Lowest level of a quantum-well structure with 200 meV barriers

In this cross-section the outer rectangles reach to infinity. The inner columns are 4, 6 and 6 nm wide, and the inner rows, from the top, 8, 4 and 6 nm high.

  1    2    3    4    5
  6    7   [8]  [9] [10]
 11  [12] [13] [14]  15
 16  [17] [18]  19   20
 21  [22]  23   24   25

Brackets mark the well material, with V = 0 and effective mass m = 0.2. Elsewhere V = 200 meV and m = 0.22. Bound the lowest level E of −∇·c∇ + V in the plane, where c = (38.1/m) meV·nm², and its binding energy below the continuum of the quantum wells. Where is the coarse lower bound's slack?

Bounds, including those on the binding energy, are rounded outwards (lower ones down, upper ones up). Gaps and binding energies come from the printed bounds.

In meV and nm, c = 190.5 in the well and 173.2 outside. Motion along any one column or row costs at least that line's one-dimensional lowest level ε.

line | well widths | ε ≥
column 1, 6, 11, 16, 21 | no well | 200
column 2, 7, 12, 17, 22 | unbounded | 0
column 3, 8, 13, 18, 23 | 18 nm | 4.6
column 4, 9, 14, 19, 24 | 12 nm | 9.5
column 5, 10, 15, 20, 25 | 8 nm | 18.5
row 1, 2, 3, 4, 5 | no well | 200
row 6, 7, 8, 9, 10 | unbounded | 0
row 11, 12, 13, 14, 15 | 16 nm | 5.7
row 16, 17, 18, 19, 20 | 10 nm | 12.9
row 21, 22, 23, 24, 25 | 4 nm | 50.1

The outermost lines put the continuum's edge between 18.5274 and 18.5275. With ε as the potential along the other axis, and the smaller c throughout, the adiabatic bound is E ≥ 9.6 by columns and 7.9 by rows. Hard walls around a 12×12 nm rectangle give E ≤ 190.5×π²/72 ≤ 26.2, too high to show binding.

Hersch's method gives each shared border its own number p, and adds p∫ψ² over that border to the energy on one side and −p∫ψ² on the other, which changes nothing in total. Each rectangle then separates into intervals with these Robin coefficients at their ends (c∂ψ/∂n + pψ = 0), and E is at least the lowest rectangle's level. The table gives each interval's two coefficients and its ground state, with rounded constants and coordinates measured within the rectangle, and adds up the exact levels, each rounded down.

rectangle | x ends: ground state | y ends: ground state | level ≥
1 | (open, −179): exp(1.03x) | (−1, open): exp(−0.00577y) | 200 − 185.1 − 0.1 = 14.8
2 | (179, −177): sinh(1.02x + 2.6) | (−28, open): exp(−0.162y) | 200 − 181.0 − 4.6 = 14.4
3 | (177, −9): sin(0.186x + 0.18) | (−182, open): exp(−1.05y) | 200 + 6.0 − 191.3 = 14.7
4 | (9, 17): cos(0.151x − 0.33) | (−181, open): exp(−1.05y) | 200 + 3.9 − 189.2 = 14.7
5 | (−17, open): exp(−0.0982x) | (−179, open): exp(−1.03y) | 200 − 1.7 − 185.1 = 13.2
6 | (open, −77): exp(0.445x) | (−162, 1): cosh(0.935(8−y) + 0.0062) | 200 − 34.3 − 151.6 = 14.1
7 | (77, −155): cosh(0.895x + 0.54) | (−91, 28): cosh(0.526(8−y) + 0.32) | 200 − 138.9 − 47.9 = 13.2
8 | (155, −3): sin(0.208x + 0.25) | (−3, 182): sin(0.163(8−y) + 0.17) | 8.2 + 5.0 = 13.2
9 | (3, 28): cos(0.148x − 0.11) | (19, 181): sin(0.221(8−y) + 0.23) | 4.1 + 9.2 = 13.3
10 | (−28, open): exp(−0.147x) | (139, 179): sin(0.304(8−y) + 0.31) | −4.2 + 17.6 = 13.4
11 | (open, −188): exp(1.09x) | (2, 162): sin(0.319(4−y) + 0.33) | 200 − 204.1 + 17.6 = 13.5
12 | (188, −42): sinh(0.114x + 0.12) | (7, 91): sin(0.289(4−y) + 0.54) | −2.5 + 15.8 = 13.3
13 | (42, 12): cos(0.194x − 0.85) | (25, 3): cos(0.180y − 0.63) | 7.1 + 6.1 = 13.2
14 | (−12, 113): sin(0.155(6−x) + 0.26) | (145, −19): sin(0.215y + 0.28) | 4.5 + 8.8 = 13.3
15 | (−113, open): exp(−0.652x) | (156, −139): sinh(0.802y + 1.4) | 200 − 73.8 − 111.6 = 14.6
16 | (open, −181): exp(1.05x) | (43, −2): sin(0.156y + 0.56) | 200 − 189.2 + 4.2 = 15.0
17 | (181, −22): sin(0.213x + 0.22) | (69, −7): sin(0.156y + 0.41) | 8.6 + 4.6 = 13.2
18 | (22, 106): sin(0.259(6−x) + 0.44) | (166, −25): sin(0.0601y + 0.069) | 12.7 + 0.6 = 13.3
19 | (−106, 89): cosh(0.612(6−x) + 1.2) | (58, −145): cosh(0.837y + 0.42) | 200 − 64.9 − 121.5 = 13.6
20 | (−89, open): exp(−0.514x) | (173, −156): sinh(0.901y + 1.5) | 200 − 45.8 − 140.6 = 13.6
21 | (open, −174): exp(1.00x) | (open, −43): exp(0.248y) | 200 − 174.9 − 10.7 = 14.4
22 | (174, 69): sin(0.448x + 0.46) | (open, −69): exp(0.362y) | 38.3 − 25.0 = 13.3
23 | (−69, 170): sinh(0.395(6−x) + 0.43) | (open, −166): exp(0.959y) | 200 − 27.1 − 159.2 = 13.7
24 | (−170, 48): cosh(0.982(6−x) + 0.29) | (open, −58): exp(0.335y) | 200 − 166.9 − 19.5 = 13.6
25 | (−48, open): exp(−0.277x) | (open, −173): exp(0.999y) | 200 − 13.4 − 172.9 = 13.7

Hence E ≥ 13.2, set by rectangles 5, 7, 8, 13 and 17. Subdividing tightens this. Each row below uses the optimal p on its grid for the lower bound, and Rayleigh–Ritz with piecewise biquadratic functions for the upper one. Those end in exponential tails.

parts per inner side | per open side | numbers p | lower | upper | gap/binding | time
1 | 1 | 40 | 13.39 | 14.78 | 32% | 10 ms
2 | 2 | 180 | 13.89 | 14.30 | 9.5% | 40 ms
4 | 4 | 760 | 14.12 | 14.23 | 2.6% | 0.1 s
8 | 8 | 3120 | 14.191 | 14.219 | 0.65% | 0.8 s
16 | 17 | 13284 | 14.2111 | 14.2180 | 0.16% | 4.6 s

It binds by 4.3094 to 4.3164 meV (the table divides by the first), where the adiabatic bound allows 9.0 and the certificate 5.4.

With undivided rectangles, the best p makes all 25 levels equal, and their Lagrange multipliers act as probabilities. On the best trial state the 25 inequalities have a total slack of 14.2180 − 13.39 ≈ 0.83. The shares, uncertified, are:

rectangle | multiplier | trial probability | slack
9 | 29.4% | 31.2% | 12.8%
8 | 20.1% | 22.5% | 9.4%
13 | 17.2% | 16.0% | 23.2%
14 | 9.6% | 9.5% | 10.5%
10 | 9.7% | 9.4% | 6.6%
18 | 7.6% | 6.2% | 9.1%
17 | 2.8% | 2.0% | 1.0%
12 | 2.4% | 1.9% | 2.9%
19 | 0.3% | 0.3% | 9.2%
7 | 0.2% | 0.3% | 6.4%
15 | 0.2% | 0.2% | 7.7%
23 | <0.1% | <0.1% | 0.7%
the other 13 together | 0.5% | 0.5% | 0.5%